Moment hierarchy for the mixed-spin (5/2, 1/2) Heisenberg model on a planar tiling (3³.4; 3.4.9.4; 3.9.4.9), J = (0.8, 0.8, 1, 0.5)

Spins 5/2 (A sites) and 1/2 (B and C sites) sit on an infinite planar tiling with the polygons (3³.4; 3.4.9.4; 3.9.4.9) around its vertices. Its 2D cell has nine sites (A1 to A3, B1 to B3, C1 to C3), and A2(0,−1) is A2 shifted by (0,−1) cells. Each cell's 18 bonds form four symmetry classes:
class 1, J₁ = 0.8: A1–B1, A1–B2, A2–B1, A2–B3, A3–B2, A3–B3 (making hexagons)
class 2, J₂ = 0.8: B1–C1, B1–C2, B2–C1, B2–C3, B3–C2, B3–C3 (making hexagons)
class 3, J₃ = 1: A1–A2(0,−1), A1–A3(1,−1), A2–A3(1,0) (making triangles)
class 4, J₄ = 0.5: C1–C2, C1–C3, C2–C3 (making triangles)
H = Σ J Sᵢ·Sⱼ counts each bond once, with ħ = 1. Bound the ground-state energy per site, e.

Bounds and proved ranges are rounded outwards (lower ends down, upper ends up), and a tiny safety margin can shift even round values. Gaps and percentages come from the printed numbers.

Let c₁, c₂, c₃, c₄ be the means of ⟨S·S⟩ over each class. Then e = (8/15)c₁ + (8/15)c₂ + (1/3)c₃ + (1/6)c₄. Adding angular momenta shows 2c₁ ≥ −3 on a two-arm star (B1, A1, A2), 2c₁ + 2c₂ ≥ −7/2 on a four-arm star (B1, C1, C2, A1, A2), 3c₃ ≥ −51/4 on a triangle (A1, A2(0,−1), A3(1,−1)) and 2c₂ + c₄ ≥ −3/4 on a triangle (B1, C1, C2). Multiplying by 1/6, 0.1, 1/9 and 1/6 and summing gives e ≥ −2.3917.

Any state bounds e from above. These repeat a unit along the given cell vectors, perhaps with commuting or disjoint gates on top, so that interval arithmetic can evaluate them on the infinite lattice.
optimized unit | repeated by | e ≤
27 unentangled spins | (2,−1) (1,−2) | −1.8 + 10⁻⁶
27 spins with 54 commuting gates exp(−iθSᶻSᶻ), one a bond, in local axes | (2,−1) (1,−2) | −2.0513
one 11-site and two 8-site clusters | (2,−1) (1,−2) | −2.0782
one 11-site and two 8-site clusters joined by six 3-site and one 2-site gate | (2,−1) (1,−2) | −2.1340

The matrix ⟨P†Q⟩ over any list of operators is positive semidefinite in every state. A ground state averaged over symmetries keeps its energy, so entries can be equated under translations and 6 point operations, and many vanish or coincide by spin symmetries and time reversal. Optimizing over the remaining entries, or moments, is a semidefinite program, whose dual certificate is verified in interval arithmetic. Lists are centred on A1, B1 and C1, with 1 included, and reach is the sum of an operator's sites' distances from the centre, in bonds. For example, with A1, B1, A2(0,−1) as sites 0 to 2, the matrix's real part, summed over components, includes
P \ Q | S₀ | S₁ | S₂ | iS₀×S₁ | iS₀×S₂
S₀ | 35/4 | c₁ | c₃ | −c₁ | −c₃
S₁ | c₁ | 3/4 | ⟨S₁·S₂⟩ | c₁ | 0
S₂ | c₃ | ⟨S₁·S₂⟩ | 35/4 | 0 | c₃
iS₀×S₁ | −c₁ | c₁ | 0 | 35/8 − (1/2)c₁ | (35/4)⟨S₁·S₂⟩ − Re⟨(S₀·S₁)(S₀·S₂)⟩
iS₀×S₂ | −c₃ | 0 | c₃ | (35/4)⟨S₁·S₂⟩ − Re⟨(S₀·S₁)(S₀·S₂)⟩ | 1225/16 − c₃ − ⟨(S₀·S₂)²⟩

rung | operators added (how many at each centre) | moments | e ≥ | relative gap to −2.1340 | uncertified c₁, c₂, c₃, c₄ | seconds
1 | Sᵢ to reach 1 (5+5+5) | 11 | −3.0997 | 45% | −2.56, −0.74, −4.38, 0.73 | <0.1
2 | Sᵢ to reach 3 (29+21+15) | 81 | −3.0997 | 45% | −2.56, −0.74, −4.38, 0.73 | <0.1
3 | Sᵢ·Sⱼ on bonds to reach 4 (18+19+15) | 146 | −2.4557 | 15% | −1.58, −0.29, −4.38, 0.005 | <0.1
4 | Sᵢ×Sⱼ on bonds to reach 5 (38+29+21) | 488 | −2.2492 | 5.4% | −1.38, −0.24, −4.12, −0.09 | 0.2
5 | rank-2 SᵢSⱼ on bonds to reach 4 (18+19+15) | 488 | −2.2492 | 5.4% | −1.38, −0.24, −4.12, −0.09 | 0.2
6 | products of spins two steps apart to reach 3 (60+48+45) | 1186 | −2.2214 | 4.1% | −1.33, −0.21, −4.13, −0.11 | 1
7 | three-spin products to reach 2 (24+24+24) | 1313 | −2.2075 | 3.4% | −1.35, −0.21, −4.10, −0.07 | 1
8 | Sᵢ·Sⱼ on bonds to reach 6 (46+29+24); Sᵢ×Sⱼ on bonds to reach 6 (46+29+24); rank-2 SᵢSⱼ on bonds to reach 6 (46+29+24); products of spins two steps apart to reach 5 (150+126+90); three-spin products to reach 4 (84+84+88) | 4355 | −2.1956 | 2.9% | −1.34, −0.20, −4.07, −0.07 | 24
Rank 2 is the symmetric traceless part of the tensor product, and pairs two steps apart get all three products. Three-spin products live on connected triples, as Sᵢ(Sⱼ·Sₖ) and Sᵢ·(Sⱼ×Sₖ). The levels of a two-arm star require 2c₁ ≥ −3, but rungs 1, 2 and 3 have −5.12, −5.12 and −3.16. Rung 4 has −2.76.

Starting from rung 7's −2.2075, each group of operators is either dropped or extended by one shell, and the extensions' gains were used to choose rung 8:
operators | e ≥ if dropped | next reach (how many) | moments | e ≥ if extended
Sᵢ | −2.2458 | 4 (47+43+27) | 1787 | −2.2071
Sᵢ·Sⱼ on bonds | −2.2147 | 5 (38+29+21) | 1538 | −2.2071
Sᵢ×Sⱼ on bonds | −2.2251 | 6 (46+29+24) | 1465 | −2.2075
rank-2 SᵢSⱼ on bonds | −2.2075 | 5 (38+29+21) | 1538 | −2.2075
products of spins two steps apart | −2.2243 | 4 (135+99+78) | 2374 | −2.2027
three-spin products | −2.2214 | 3 (64+64+56) | 1755 | −2.2000
Dropping Sᵢ costs most, 0.0383 or 52% of that rung's gap. Of the extensions that were run, that of three-spin products gains most, 0.0075 or 10% of that rung's gap. Adding Sᵢ·Sⱼ on bonds gained 0.644 at first, but only 0.0072 of that is lost by dropping them now.

Rung 8 raises the −2.3917 worked out above to −2.1956, with a separate certificate that isn't printed. So −2.1956 ≤ e ≤ −2.1340, which is 0.3340 to 0.3956 below the unentangled state's −1.8. Diagonalizing 9 sites with periods (1,0) (0,1) gives an uncertified −1.9189, which the upper bound rules out for the infinite lattice. Minimizing and maximizing a mean under rung 7 and e ≤ −2.1340 bounds it too.
symmetry-averaged mean | rung 8, uncertified | best trial state | proved range
c₁ | −1.344 | −1.296 | −1.475 to −1.010
c₂ | −0.204 | −0.293 | −0.411 to 0.032
c₃ | −4.073 | −3.980 | not run
c₄ | −0.074 | 0.238 | ≥ −0.251
S·S on A1–C1 (2 steps) | 0.741 | not run | ≥ −0.480
S·S on A1–C2 (2 steps) | 0.590 | not run | −0.471 to 1.234
S·S on A1–B3 (3 steps) | −0.919 | not run | −1.499 to 0.123 (valid, but the solve stopped short)
S·S on A1–C2(0,−1) (3 steps) | −0.390 | not run | not run
S·S on A1–B2(0,−1) (4 steps) | 0.469 | not run | not run

At other values of J₄, rung 7 and a state with commuting gates, its repeating unit and angles chosen afresh for each row, give these bounds, beside the rung's uncertified means:
J₄ | e ≥ | e ≤ | relative gap | c₁ | c₂ | c₃ | c₄ | S·S on A1–C1
−0.1 | −2.2487 | −2.1000 | 7.1% | −1.33 | −0.31 | −4.09 | 0.24 | 1.14
0.1 | −2.2326 | −2.0837 | 7.1% | −1.33 | −0.31 | −4.09 | 0.24 | 1.14
0.3 | −2.2165 | −2.0675 | 7.2% | −1.33 | −0.31 | −4.09 | 0.24 | 1.14
0.7 | −2.2204 | −2.0536 | 8.1% | −1.36 | −0.14 | −4.10 | −0.24 | 0.49
0.9 | −2.2368 | −2.0702 | 8.0% | −1.36 | −0.13 | −4.10 | −0.25 | 0.47
1.3 | −2.2699 | −2.1036 | 7.9% | −1.36 | −0.13 | −4.10 | −0.25 | 0.46